From D towards DQG, one inequality at a time: ClBP with B–Cl at 2 Å, (9e, 8o)

The model geometry is linear, with these bond lengths in Å: B–P 1.73; B–Cl 1.69. From there B–Cl is set to 2 Å, the pieces moving rigidly. H is the Coulomb Hamiltonian of 9 electrons in the 8 natural orbitals of a ²B₂ CASSCF/cc-pVDZ solution, with 14 inner orbitals (9 a₁, 3 b₁, 2 b₂) kept full. This finite model is defined by its integrals in double precision, and its lower bounds say nothing about the continuum.

Orbitals (C2v labels; main atomic weights):
1 (b₂): Cl 3pπ
2 (a₁): σ on P; P 3p 45%, P 3s 42%
3 (a₁): σ(B–Cl); Cl 3p 64%, B 2s 18%
4 (b₁): π(B–P); P 3p 64%, B 2p 35%
5 (b₂): π(B–P); P 3p 71%, B 2p 26%
6 (b₁): π*(B–P); B 2p 59%, P 3p 36%
7 (a₁): σ*(B–Cl); Cl 3p 30%, B 2s 29%, B 2p 28%
8 (b₂): π*(B–P); B 2p 62%, P 3p 28%

The determinant Φ with occupations |22221000⟩ and unpaired spins up lies at −824.8743 hartree. E is H's lowest doublet eigenvalue, in millihartree (mEh) from there, and −E will be called the correlation energy. Starting from the D lower bound, how much does each short violated inequality of type Q or G buy?

Energy bounds are rounded outwards (lower ones down, upper ones up). The gaps and percentages that follow come from the printed numbers.

⟨H⟩ is linear in the one- and two-electron density matrices (the moments), so its minimum under conditions that every state obeys is a lower bound, here certified in interval arithmetic. The minimizing moments are called the optimum. With annihilators a, occupations n = a†a and their total N, ⟨B†B⟩ ≥ 0 for any linear combination B of monomials aa (D), a†a† (Q) or a†a (G). With S_z = S = 1/2, the sum rules are ⟨X(N↑ − 5)⟩ = ⟨X(N↓ − 4)⟩ = ⟨XS₊⟩ = 0 for X = 1 or a†a.

Full CI (602 ²B₂ functions) gives a state Ψ with the leading weights |22221000⟩ 0.923, |22201200⟩ 0.022, |22210101⟩ 0.015, |22021020⟩ 0.012, |20222001⟩ 0.0039, |12121011⟩ 0.0035 and occupations 1.992, 1.974, 1.962, 1.932, 0.989, 0.074, 0.041, 0.036. Another doublet lies only about 8.9 mEh higher, so an optimum may resemble a mixture of states more than Ψ. Ψ proves E ≤ −64.18 and is numerically exact, so a lower bound's gap to that is its own slack. D gives E ≥ −4971.7, a gap of 7646% of the correlation energy, and DQG gives E ≥ −78.31 (22%, in 0.9 s). Each step below finds a few monomials that expose a violation in the last optimum, imposes the condition on all their combinations (a small block of its matrix), and minimizes again. Progress is given as a share of the way from D to DQG. Moments are uncertified, and those of the D optimum include the occupations 0.002, 4.490, 3.980, 0.001, 0.001, 0.001, 0.523, 0.002.

Step 1. The optimum violates G on orbitals 2 [σ on P] and 3 [σ(B–Cl)]. For B = a†₂↑a₃↑, B†B = (1−n₂↑)n₃↑ = n₃↑ − n₂↑n₃↑ has the mean 0.012 in Ψ, but −6.621 in that optimum. Then E ≥ −4678.6, up by 293.1, and 6.0% of the way.

Step 2. The optimum violates G on orbitals 1 [Cl 3pπ] and 2 [σ on P]. For B = a†₁↑a₂↓, B†B = (1−n₁↑)n₂↓ = n₂↓ − n₁↑n₂↓ has the mean 0.003 in Ψ, but −6.976 in that optimum. Then E ≥ −4642.4, up by 36.2, and 6.7% of the way.

Step 3. The optimum violates G on orbitals 2 [σ on P] and 3 [σ(B–Cl)]. For B = a†₂↓a₃↑, B†B = (1−n₂↓)n₃↑ = n₃↑ − n₂↓n₃↑ has the mean 0.012 in Ψ, but −4.602 in that optimum. Then E ≥ −4404.6, up by 237.8, and 12% of the way.

Step 4. The optimum violates G on orbitals 3 [σ(B–Cl)] and 5 [π(B–P)]. For B = a†₃↑a₅↓, B†B = (1−n₃↑)n₅↓ = n₅↓ − n₃↑n₅↓ has the mean 0.001 in Ψ, but −3.459 in that optimum. Then E ≥ −4398.4, up by 6.2, and 12% of the way.

Step 5. The optimum violates G on orbitals 3 [σ(B–Cl)] and 5 [π(B–P)]. For B = a†₃↑a₅↑, B†B = (1−n₃↑)n₅↑ = n₅↑ − n₃↑n₅↑ has the mean 0.019 in Ψ, but −3.276 in that optimum. Then E ≥ −4389.6, up by 8.8, and 12% of the way.

Step 6. The optimum violates G on orbitals 3 [σ(B–Cl)] and 4 [π(B–P)]. For B = a†₃↑a₄↓, B†B = (1−n₃↑)n₄↓ = n₄↓ − n₃↑n₄↓ has the mean 0.017 in Ψ, but −3.201 in that optimum. Then E ≥ −4334.8, up by 54.8, and 13% of the way.

Step 7. The optimum violates G on orbitals 1 [Cl 3pπ] and 2 [σ on P]. For B = a†₂↑a₁↑, B†B = n₁↑(1−n₂↑) = n₁↑ − n₁↑n₂↑ has the mean 0.013 in Ψ, but −4.758 in that optimum. Then E ≥ −4113.0, up by 221.8, and 18% of the way.

Step 8. The optimum violates G on orbitals 1 [Cl 3pπ] and 5 [π(B–P)]. For B = a†₁↑a₅↓, B†B = (1−n₁↑)n₅↓ = n₅↓ − n₁↑n₅↓ has the rounded mean 0.000 in Ψ, but −3.455 in that optimum. Then E ≥ −4105.2, up by 7.8, and 18% of the way.

Step 9. The optimum violates G on orbitals 1 [Cl 3pπ] and 4 [π(B–P)]. For B = a†₁↑a₄↓, B†B = (1−n₁↑)n₄↓ = n₄↓ − n₁↑n₄↓ has the mean 0.003 in Ψ, but −3.180 in that optimum. Then E ≥ −3913.1, up by 192.1, and 22% of the way.

Step 10. The optimum violates G on orbitals 2 [σ on P] and 3 [σ(B–Cl)]. For B = a†₃↓a₂↑, B†B = n₂↑(1−n₃↓) = n₂↑ − n₂↑n₃↓ has the mean 0.018 in Ψ, but −2.042 in that optimum. Then E ≥ −3862.1, up by 51.0, and 23% of the way.

Some later steps, taken in the same way:
step | type | the block's lowest eigenvalue | E ≥ | of the way | gap over −E
15 | G | −2.4 | −3622.9 | 28% | 5545%
20 | G | −1.4 | −3442.1 | 31% | 5263%
30 | G | −0.90 | −3153.6 | 37% | 4814%
40 | Q | −0.77 | −2805.6 | 44% | 4271%

At step 10, withdrawing the block of step 1, 2, 3, 4, 5, 6, 7, 8, 9 or 10 would cost 163.1, 357.5, 721.5, 463.1, 5.2, 455.9, 43.1, 213.8, 206.3 or 51.0 mEh. After step 40, the whole matrices still have an eigenvalue of −0.98 in Q and −4.7 in G.